Power iteration with two-sided bounds for the Ising model in a tilted field on an open chain of three sites

The bonds ⟨ij⟩ are 1–2, 2–3. With Pauli matrices, H = Σ J ZᵢZⱼ − Σ h Xᵢ − Σ b Zᵢ. Enclose the lowest eigenvalue E₀ for
  (a) J = −1; h = 4; b = 1
  (b) J = 1; h = 4; b = 2
  (c) J = −1; h = 3; b = 1
  (d) J = −1; h = 3; b = 2

Bounds are rounded outwards (lower ones down, upper ones up). Percentages come from the rounded numbers as printed.

(a) No off-diagonal element is positive, so by Perron–Frobenius some ground state is nonnegative and has every symmetry. Up to the site permutation (1 3), the amplitudes (with their weights) are ψ₁ on ↑↑↑ (1), ψ₂ on ↓↑↑ (2), ψ₃ on ↑↓↑ (1), ψ₄ on ↓↓↑ (2), ψ₅ on ↓↑↓ (1), ψ₆ on ↓↓↓ (1). The weight w counts the configurations that share an amplitude. H is symmetric for the squared norm Σ wψ², and ⟨H⟩ = Σ wψ(Hψ)/Σ wψ². On the amplitudes, H acts as
  (Hψ)₁ = −5ψ₁ − 8ψ₂ − 4ψ₃
  (Hψ)₂ = −4ψ₁ − ψ₂ − 4ψ₄ − 4ψ₅
  (Hψ)₃ = −4ψ₁ + ψ₃ − 8ψ₄
  (Hψ)₄ = −4ψ₂ − 4ψ₃ + ψ₄ − 4ψ₆
  (Hψ)₅ = −8ψ₂ + 3ψ₅ − 4ψ₆
  (Hψ)₆ = −8ψ₄ − 4ψ₅ + ψ₆

For any positive ψ, E₀ lies between the least and the greatest ratio Hψ/ψ (Collatz–Wielandt), taken entry by entry. A well-chosen constant minus H amplifies the ground state. Apply 1 − H repeatedly, removing common factors. Each row gives valid bounds, rounded outwards, with the first entry that sets each, and the best are kept:
ψ | Hψ | least ratio | greatest ratio
(1, 1, 1, 1, 1, 1) | (−17, −13, −11, −11, −9, −11) | −17.0000 (ψ₁) | −9.0000 (ψ₅)
(9, 7, 6, 6, 5, 6) | (−125, −87, −78, −70, −65, −62) | −13.8889 (ψ₁) | −10.3333 (ψ₆)
(67, 47, 42, 38, 35, 34) | (−879, −607, −530, −454, −407, −410) | −13.1195 (ψ₁) | −11.6285 (ψ₅)
(473, 327, 286, 246, 221, 222) | (−6125, −4087, −3574, −3094, −2841, −2630) | −12.9493 (ψ₁) | −11.8468 (ψ₆)
The last ψ has ⟨H⟩ = −9326156/738540 ≤ −12.6278.

Hence −12.9493 ≤ E₀ ≤ −12.6278, a gap of 4.2% of the trial energy's depth below the best unsymmetrized configuration (at −5). Numerically (uncertified) E₀ ≈ −12.6359, so the lower bound has 97% of the slack.

(b) Now
  (Hψ)₁ = −4ψ₁ − 8ψ₂ − 4ψ₃
  (Hψ)₂ = −4ψ₁ − 2ψ₂ − 4ψ₄ − 4ψ₅
  (Hψ)₃ = −4ψ₁ − 4ψ₃ − 8ψ₄
  (Hψ)₄ = −4ψ₂ − 4ψ₃ + 2ψ₄ − 4ψ₆
  (Hψ)₅ = −8ψ₂ − 4ψ₆
  (Hψ)₆ = −8ψ₄ − 4ψ₅ + 8ψ₆

Apply 5 − H repeatedly:
ψ | Hψ | least ratio | greatest ratio
(1, 1, 1, 1, 1, 1) | (−16, −14, −16, −10, −12, −4) | −16.0000 (ψ₁) | −4.0000 (ψ₆)
(21, 19, 21, 15, 17, 9) | (−320, −250, −288, −166, −188, −116) | −15.2381 (ψ₁) | −11.0588 (ψ₅)
(425, 345, 393, 241, 273, 161) | (−6032, −4446, −5200, −3114, −3404, −1732) | −14.1930 (ψ₁) | −10.7577 (ψ₆)
The last ψ has ⟨H⟩ = −10384032/789736 ≤ −13.1487.

Hence −14.1930 ≤ E₀ ≤ −13.1487, a gap of 11% of the trial energy's depth below the best unsymmetrized configuration (at −4). Numerically E₀ ≈ −13.1975, so the lower bound has 95% of the slack.

(c) Now
  (Hψ)₁ = −5ψ₁ − 6ψ₂ − 3ψ₃
  (Hψ)₂ = −3ψ₁ − ψ₂ − 3ψ₄ − 3ψ₅
  (Hψ)₃ = −3ψ₁ + ψ₃ − 6ψ₄
  (Hψ)₄ = −3ψ₂ − 3ψ₃ + ψ₄ − 3ψ₆
  (Hψ)₅ = −6ψ₂ + 3ψ₅ − 3ψ₆
  (Hψ)₆ = −6ψ₄ − 3ψ₅ + ψ₆

Apply 1 − H repeatedly:
ψ | Hψ | least ratio | greatest ratio
(1, 1, 1, 1, 1, 1) | (−14, −10, −8, −8, −6, −8) | −14.0000 (ψ₁) | −6.0000 (ψ₅)
(15, 11, 9, 9, 7, 9) | (−168, −104, −90, −78, −72, −66) | −11.2000 (ψ₁) | −7.3333 (ψ₆)
(183, 115, 99, 87, 79, 75) | (−1902, −1162, −972, −780, −678, −684) | −10.3935 (ψ₁) | −8.5822 (ψ₅)
The last ψ has ⟨H⟩ = (−348066 − 267260 − 96228 − 135720 − 53562 − 51300)/(33489 + 26450 + 9801 + 15138 + 6241 + 5625) ≤ −9.8418.

Hence −10.3935 ≤ E₀ ≤ −9.8418, a gap of 11% of the trial energy's depth below the best unsymmetrized configuration (at −5). Numerically E₀ ≈ −9.9006, so the lower bound has 89% of the slack.

(d) Now
  (Hψ)₁ = −8ψ₁ − 6ψ₂ − 3ψ₃
  (Hψ)₂ = −3ψ₁ − 2ψ₂ − 3ψ₄ − 3ψ₅
  (Hψ)₃ = −3ψ₁ − 6ψ₄
  (Hψ)₄ = −3ψ₂ − 3ψ₃ + 2ψ₄ − 3ψ₆
  (Hψ)₅ = −6ψ₂ + 4ψ₅ − 3ψ₆
  (Hψ)₆ = −6ψ₄ − 3ψ₅ + 4ψ₆

Apply 1 − H repeatedly:
ψ | Hψ | least ratio | greatest ratio
(1, 1, 1, 1, 1, 1) | (−17, −11, −9, −7, −5, −5) | −17.0000 (ψ₁) | −5.0000 (ψ₅)
(9, 6, 5, 4, 3, 3) | (−123, −60, −51, −34, −33, −21) | −13.6667 (ψ₁) | −7.0000 (ψ₆)
(66, 33, 28, 19, 18, 12) | (−810, −375, −312, −181, −162, −120) | −12.2728 (ψ₁) | −9.0000 (ψ₅)
(219, 102, 85, 50, 45, 33) | (−2619, −1146, −957, −560, −531, −303) | −11.9590 (ψ₁) | −9.1818 (ψ₆)
The last ψ has ⟨H⟩ = −978584/84108 ≤ −11.6348.

Hence −11.9590 ≤ E₀ ≤ −11.6348, a gap of 8.9% of the trial energy's depth below the best unsymmetrized configuration (at −8). Numerically E₀ ≈ −11.6571, so the lower bound has 93% of the slack.